Random isotopes in a harmonic body-centred tetragonal lattice: the zero-point energy

Atoms of mass 1 on the infinite body-centred tetragonal lattice (square layers, each site above the centre of a square) have one displacement x each. A site has 4 in-plane bonds and 8 interlayer bonds. A bond costs ½K(x_i − x_j)², with K = 1 (in-plane) and 3 (interlayer). Independently, with probability 3/4, each atom has its mass multiplied by 1/2.
Bound the quantum ground-state energy per atom, e, with ħ = 1.

Bounds and ranges, including those in percent, are rounded outwards (lower ends down, upper ends up). Gaps and other percentages come from the printed bounds.

Let ξ = 1 or 2 be the factor on an atom's inverse mass, so that ξ_k = ⟨ξᵏ⟩ = 7/4, 13/4, 25/4, 49/4. With D the force-constant matrix in mass-weighted coordinates, e = ½ tr √D per atom. This is 2.603075 to 2.603128 if every ξ = 1, and 3.681305 to 3.681379 if every ξ = 2. It is jointly concave in the ξ's and, as a trace norm, jointly convex in their square roots. By Jensen's inequality, the uniform crystal with ξ = 7/4 gives e ≤ 3.44362, and that with ξ = 1.717 ≤ ⟨√ξ⟩² gives e ≥ 3.41092. The latter is also the energy of two pure domains, up to rounding, and in that form e ≥ 1/4 × 2.603075 + 3/4 × 3.681305 ≥ 3.41174.

At most μ₀ = 1 mode per atom can have ω > 0. The moments μ_k = tr Dᵏ per atom are sums over closed walks on the atoms. Staying has the weight 28/m, and stepping along a bond −K/m. Using one atom j times brings a factor ξ_j:
μ₁ = 28ξ₁ = 49
μ₂ = 784ξ₂ + 76ξ₁² = 11123/4
μ₃ = 21952ξ₃ + 6384ξ₁ξ₂ − 432ξ₁³ = 684775/4
μ₄ = 614656ξ₄ + 238336ξ₁ξ₃ + 119820ξ₂² − 38136ξ₁²ξ₂ + 9224ξ₁⁴ = 355483949/32

Now 2e sums ω over the modes, and μ_k sums ω²ᵏ. By Hölder's inequality, e ≤ ½√(μ₀μ₁) ≤ 3.5000 and e ≥ ½√(μ₁³/μ₂) ≥ 3.2522. Polynomials that are nonnegative for ω ≥ 0 and have no odd power beyond ω, summed over the modes, do better:
(ω − 5)²(ω − 8)²(ω² + 26ω + 209) = ω⁶ − 218ω⁴ + 26601ω² − 175760ω + 334400 ≥ 0, so 351520e ≤ 334400μ₀ + 26601μ₁ − 218μ₂ + μ₃, or e ≤ 3.4219.
ω(ω − 6)²(ω − 8)²(61ω³ + 1708ω² + 17236ω + 65856) = 61ω⁸ − 12776ω⁶ + 1033936ω⁴ − 48798720ω² + 151732224ω ≥ 0, so 303464448e ≥ 48798720μ₁ − 1033936μ₂ + 12776μ₃ − 61μ₄, or e ≥ 3.3794.

Such polynomials with n double roots need the moments up to μ_2n, and the best roots are Gauss nodes. The moments are exact, from an expansion in the fluctuations of ξ with the listed number of terms.
n | μ_2n/μ_(2n−1) | terms | e ≥ | e ≤ | gap/upper bound | seconds from n − 1 to n
2 | 64.9 | 1726 | 3.3820 | 3.4217 | 1.2% | 0.005
3 | 69.5 | 25302 | 3.4036 | 3.4151 | 0.34% | 0.04
4 | 73.0 | 342220 | 3.40879 | 3.41342 | 0.14% | 1
The moments haven't caught up with the lower bound from uniform crystals, and 3.41174 ≤ e ≤ 3.41342.

The random mixture lies at most 0.050% above two pure domains. At other probabilities, with n = 3 or the domains for the lower bound:
probability | μ₁ | μ₂ | e ≥ | e ≤ | excess over domains
0.1 | 30.8 | 1111.16 | 2.71089 (domains) | 2.71360 | at most 0.10%
0.25 | 35 | 1490.75 | 2.8726 (domains) | 2.8761 | at most 0.13%
0.5 | 42 | 2131 | 3.1421 (domains) | 3.1461 | at most 0.13%
0.9 | 53.2 | 3175.16 | 3.57348 (domains) | 3.57612 | at most 0.074%